Critical couplings of the well sech(r), from Birman–Schwinger traces

In the continuum in three dimensions, H = −∇² − g v(r) (ħ = 1, mass ½), with v(r) = sech(r). Bound states with ℓ = 0 appear at couplings g₁ < g₂ < …. Bound the first two from the sums Tₙ = Σⱼ gⱼ⁻ⁿ, then repeat for ℓ = 1 and for ℓ = 2.

Bounds are rounded outwards (lower ones down, upper ones up). Percentages come from the printed numbers.

At zero energy the radial function is f, with f″ + 2f′/r = −g v f and f(0) = 1. It decays when the Jost function D(g) = f(∞) vanishes. Expanding f = Σ(−g)ⁿfₙ gives f₀ = 1 and fₙ₊₁(r) = ∫₀^r s v(s) [1 − s/r] fₙ(s) ds, and these nested integrals were enclosed with piecewise Taylor polynomials in 0.3 s. With D = Σ(−g)ⁿdₙ:

d₁ = ∫ r v dr ≈ 1.831931
d₂ ≈ 0.8050566, d₃ ≈ 0.1555489, d₄ ≈ 0.01682989, d₅ ≈ 0.001162721

Decimals are shown rounded, and later steps use unrounded values. D is the determinant Π(1 − g/gⱼ) of a positive kernel, so T₁ = d₁, T₂ = d₁T₁ − 2d₂, and so on by Newton's identities:

T₂ ≈ 3.3559719 − 1.6101133 ≈ 1.7458586
T₃ ≈ 3.19829278 − 1.47480839 + 0.46664655 ≈ 2.1901309
T₄ ≈ 4.0121692 − 1.4055151 + 0.28495479 − 0.067319578 ≈ 2.8242893
T₅ ≈ 3.6572729

Positivity means Tₙ^(−1/n) < g₁ < Tₙ₋₁/Tₙ. By Bonferroni's inequalities, the first zero of D cut off at order n is a lower bound for odd n and an upper one for even n. A validated node count gives 0.7715855 < g₁ < 0.7715856, and brackets give each printed bound's relative error, from the middle of that interval.

n | Tₙ^(−1/n) | Tₙ₋₁/Tₙ | zero at order n
1 | 0.545 (29%) | none | 0.545 (29%)
2 | 0.756 (2.0%) | 1.050 (36%) | 0.909 (18%)
3 | 0.7700 (0.21%) | 0.798 (3.4%) | 0.7650 (0.85%)
4 | 0.77138 (0.027%) | 0.7755 (0.51%) | 0.77196 (0.049%)
5 | 0.771557 (0.0037%) | 0.77224 (0.085%) | 0.771571 (0.0019%)

Four traces also define a 2×2 Ritz problem, (T₁ − gT₂)(T₃ − gT₄) = (T₂ − gT₃)², or g² − 10.06622g + 7.187820 = 0. Its roots G₁ ≈ 0.77349 and G₂ ≈ 9.2927 give g₁ ≤ 0.7735, 2.0 times closer than T₃/T₄, and g₂ ≤ 9.30. Taking G₂⁻⁴ ≈ 0.000134 out of T₄ raises that trace's bound from 0.7713876 to g₁ ≥ 0.7713968, which removes 4.6% of its error. Taking G₁⁻² ≈ 1.6714 out of T₂ gives g₂ ≥ 3.66, which is 16% below the node count's g₂ ≈ 4.3412.

For ℓ = 1, the kernel is [1 − (s/r)³]/3:
d₁ = ∫ r v dr/3 ≈ 0.6106437
d₂ ≈ 0.1410305, d₃ ≈ 0.01735916, d₄ ≈ 0.001330844
T₂ ≈ 0.37288576 − 0.28206099 ≈ 0.09082477
T₃ ≈ 0.055461577 − 0.086119388 + 0.052077465 ≈ 0.02141965
T₄ ≈ 0.013079778 − 0.012809063 + 0.010600259 − 0.005323377 ≈ 0.005547597
Then g² − 32.00722g + 107.2101 = 0, so 3.664 ≤ g₁ ≤ 3.81 and, from T₂, 6.80 ≤ g₂ ≤ 28.3.

For ℓ = 2, the kernel is [1 − (s/r)⁵]/5:
d₁ = ∫ r v dr/5 ≈ 0.3663862
d₂ ≈ 0.05673087, d₃ ≈ 0.005048318, d₄ ≈ 0.0002952375
T₂ ≈ 0.13423888 − 0.11346175 ≈ 0.02077713
T₃ ≈ 0.007612453 − 0.020785411 + 0.015144953 ≈ 0.001971995
T₄ ≈ 0.0007225118 − 0.0011787046 + 0.0018496341 − 0.0011809500 ≈ 0.0002124913
Then g² − 70.09092g + 552.6899 = 0, so 8.28 ≤ g₁ ≤ 9.06 and, from T₃, 11.6 ≤ g₂ ≤ 61.1.

In these two cases node counts give g₁ ≈ 3.6889 and 8.4645, and g₂ ≈ 9.2725 and 16.053, so g₂/g₁ goes from 5.63 to 2.51 and 1.90. Bargmann's 1/T₁ now falls short of g₁ by 56% and 68%, and T₂^(−1/2) by 10% and 18%. These intervals don't order the second ℓ = 0 level and the first ℓ = 2 level, which the node count puts at g ≈ 4.3412 and 8.4645.